Heisenberg octahedron of six spins with a staggered mode

With Pauli matrices X, Y, Z, and no cut-off on the quanta, whose energy is the unit,
H = h + a†a + gV(a + a†), g = 0.2,
h = 0.25(X₁X₂ + Y₁Y₂ + Z₁Z₂ + X₁X₃ + Y₁Y₃ + Z₁Z₃ + X₁X₄ + Y₁Y₄ + Z₁Z₄ + X₁X₅ + Y₁Y₅ + Z₁Z₅ + X₂X₃ + Y₂Y₃ + Z₂Z₃ + X₂X₄ + Y₂Y₄ + Z₂Z₄ + X₂X₆ + Y₂Y₆ + Z₂Z₆ + X₃X₅ + Y₃Y₅ + Z₃Z₅ + X₃X₆ + Y₃Y₆ + Z₃Z₆ + X₄X₅ + Y₄Y₅ + Z₄Z₅ + X₄X₆ + Y₄Y₆ + Z₄Z₆ + X₅X₆ + Y₅Y₆ + Z₅Z₆),
V = Z₁ − Z₂ − Z₃ − Z₄ − Z₅ + Z₆.
Enclose the lowest energy E.

Bounds, which may include a small safety margin, are rounded outwards (lower ones down, upper ones up). Gaps come from the printed numbers.

h has the lowest level −3.000. With |A|² = A†A, dropping |a + gV|² leaves h − 0.04V² ≥ −3.455, where
V² = 6 − 2(Z₁Z₂ + Z₁Z₃ + Z₁Z₄ + Z₁Z₅ − Z₁Z₆ − Z₂Z₃ − Z₂Z₄ − Z₂Z₅ + Z₂Z₆ − Z₃Z₄ − Z₃Z₅ + Z₃Z₆ − Z₄Z₅ + Z₄Z₆ + Z₅Z₆).
The bound ignores the commutators
C = [h, V] = i(X₁Y₂ − Y₁X₂ + X₁Y₃ − Y₁X₃ + X₁Y₄ − Y₁X₄ + X₁Y₅ − Y₁X₅ − X₂Y₆ + Y₂X₆ − X₃Y₆ + Y₃X₆ − X₄Y₆ + Y₄X₆ − X₅Y₆ + Y₅X₆),
D = [V, C] = −4(X₁X₂ + Y₁Y₂ + X₁X₃ + Y₁Y₃ + X₁X₄ + Y₁Y₄ + X₁X₅ + Y₁Y₅ + X₂X₆ + Y₂Y₆ + X₃X₆ + Y₃Y₆ + X₄X₆ + Y₄Y₆ + X₅X₆ + Y₅Y₆),
C†C = 16 − 2(Z₁Z₂ + Z₁Z₃ + Z₁Z₄ + Z₁Z₅ + Z₂Z₆ + Z₃Z₆ + Z₄Z₆ + Z₅Z₆) + 8(X₁X₆ + Y₁Y₆) + 4(X₂X₃ + Y₂Y₃ + X₂X₄ + Y₂Y₄ + X₂X₅ + Y₂Y₅ + X₃X₄ + Y₃Y₄ + X₃X₅ + Y₃Y₅ + X₄X₅ + Y₄Y₅) − 2(X₁X₂Y₃Y₆ + X₁Y₂X₃Y₆ + Y₁X₂Y₃X₆ + Y₁Y₂X₃X₆ + X₁X₂Y₄Y₆ + X₁Y₂X₄Y₆ + Y₁X₂Y₄X₆ + Y₁Y₂X₄X₆ + X₁X₂Y₅Y₆ + X₁Y₂X₅Y₆ + Y₁X₂Y₅X₆ + Y₁Y₂X₅X₆ + X₁X₃Y₄Y₆ + X₁Y₃X₄Y₆ + Y₁X₃Y₄X₆ + Y₁Y₃X₄X₆ + X₁X₃Y₅Y₆ + X₁Y₃X₅Y₆ + Y₁X₃Y₅X₆ + Y₁Y₃X₅X₆ + X₁X₄Y₅Y₆ + X₁Y₄X₅Y₆ + Y₁X₄Y₅X₆ + Y₁Y₄X₅X₆) + 4(X₁Y₂Y₃X₆ + Y₁X₂X₃Y₆ + X₁Y₂Y₄X₆ + Y₁X₂X₄Y₆ + X₁Y₂Y₅X₆ + Y₁X₂X₅Y₆ + X₁Y₃Y₄X₆ + Y₁X₃X₄Y₆ + X₁Y₃Y₅X₆ + Y₁X₃X₅Y₆ + X₁Y₄Y₅X₆ + Y₁X₄X₅Y₆).

Eigenstates have ⟨[H, Va]⟩ = ⟨(C − V)a − gV²⟩ = 0. Adding cg times this and its adjoint turns the square into |a + g(1 − c)V − gcC|², and leaves h − g²[(1 + c²)V² − c(1 − c)D + c²C†C]. Its lowest level, a lower bound on E for any c, is at least −3.374 at c = 0.15, −3.363 at 0.2, −3.360 at 0.25, −3.364 at 0.3 and −3.397 at 0.4 (near the best of eleven values tried, 20 ms in all). For c = 0.25 the operator is
h − 0.0425V² + 0.0075D − 0.0025C†C.

The adiabatic bound works with the coordinate q = (a + a†)/2 instead. The zero-point energy of an oscillator of frequency κ gives a†a ≥ (1 − κ²)q² − (1 − κ)/2, and what is left can be minimized at each q. The lowest level of h + 0.4qV is concave in q, so it lies above its chords, and its slope is at most 2.4 in size. At q = 0, ±0.2, …, ±1.4 it is at least −3.001, −3.065, −3.23, −3.452, −3.703, −3.972, −4.386, −4.828. With κ = 0.35 the worst piece is −2.699 − 1.255q + 0.8775q² − 0.325, at q ≈ 0.715, so E ≥ −3.473. A finer and wider grid gives −3.470 at κ = 0.35, and a coherent state at q = 0.6 gives E ≤ −3.091.

Ritz gives −3.199 with 1 quantum, −3.247 with 2 and −3.26111 with 4. From below, E ≥ x if every 64×64 pivot Fₙ = h + n − x − (n + 1)g²VFₙ₊₁⁻¹V is positive, where a completed square shows Fₙ ≥ n/2 for large n. With that and Ritz at 18 quanta, E is in [−3.2614218, −3.2614217] (90 ms). Relative to the shift from h's level (≈ 0.261) the gaps are 74% (square), 38% (commutator) and 80% (adiabatic).

uncertified means | h | V² | D | C†C
lowest level at c = 0 | −2.97 | 12.01 | 19.57 | 7.97
at c = 0.25 | −2.96 | 12.33 | 19.03 | 7.35
Ritz state, with ⟨a†a⟩ ≈ 0.22 | −2.85 | 12.22 | 17.31 | 11.92

As g varies, with the lower bounds on the left:
g | square | commutator (c) | adiabatic (κ) | E | coherent state
0.05 | −3.027 | −3.021 (0.25) | −3.028 (0.95) | [−3.014, −3.013] | −2.999
0.1 | −3.109 | −3.083 (0.25) | −3.109 (0.8) | [−3.056, −3.055] | −2.999
0.15 | −3.250 | −3.193 (0.25) | −3.252 (0.6) | [−3.134, −3.133] | −2.999
0.2 | −3.455 | −3.360 (0.25) | −3.470 (0.35) | [−3.262, −3.261] | −3.091
0.3 | −4.663 | −4.616 (0.1) | −5.039 (0.1) | [−4.570, −4.569] | −4.556
0.4 | −7.046 | −7.006 (0.05) | −7.457 (0.05) | [−6.973, −6.972] | −6.965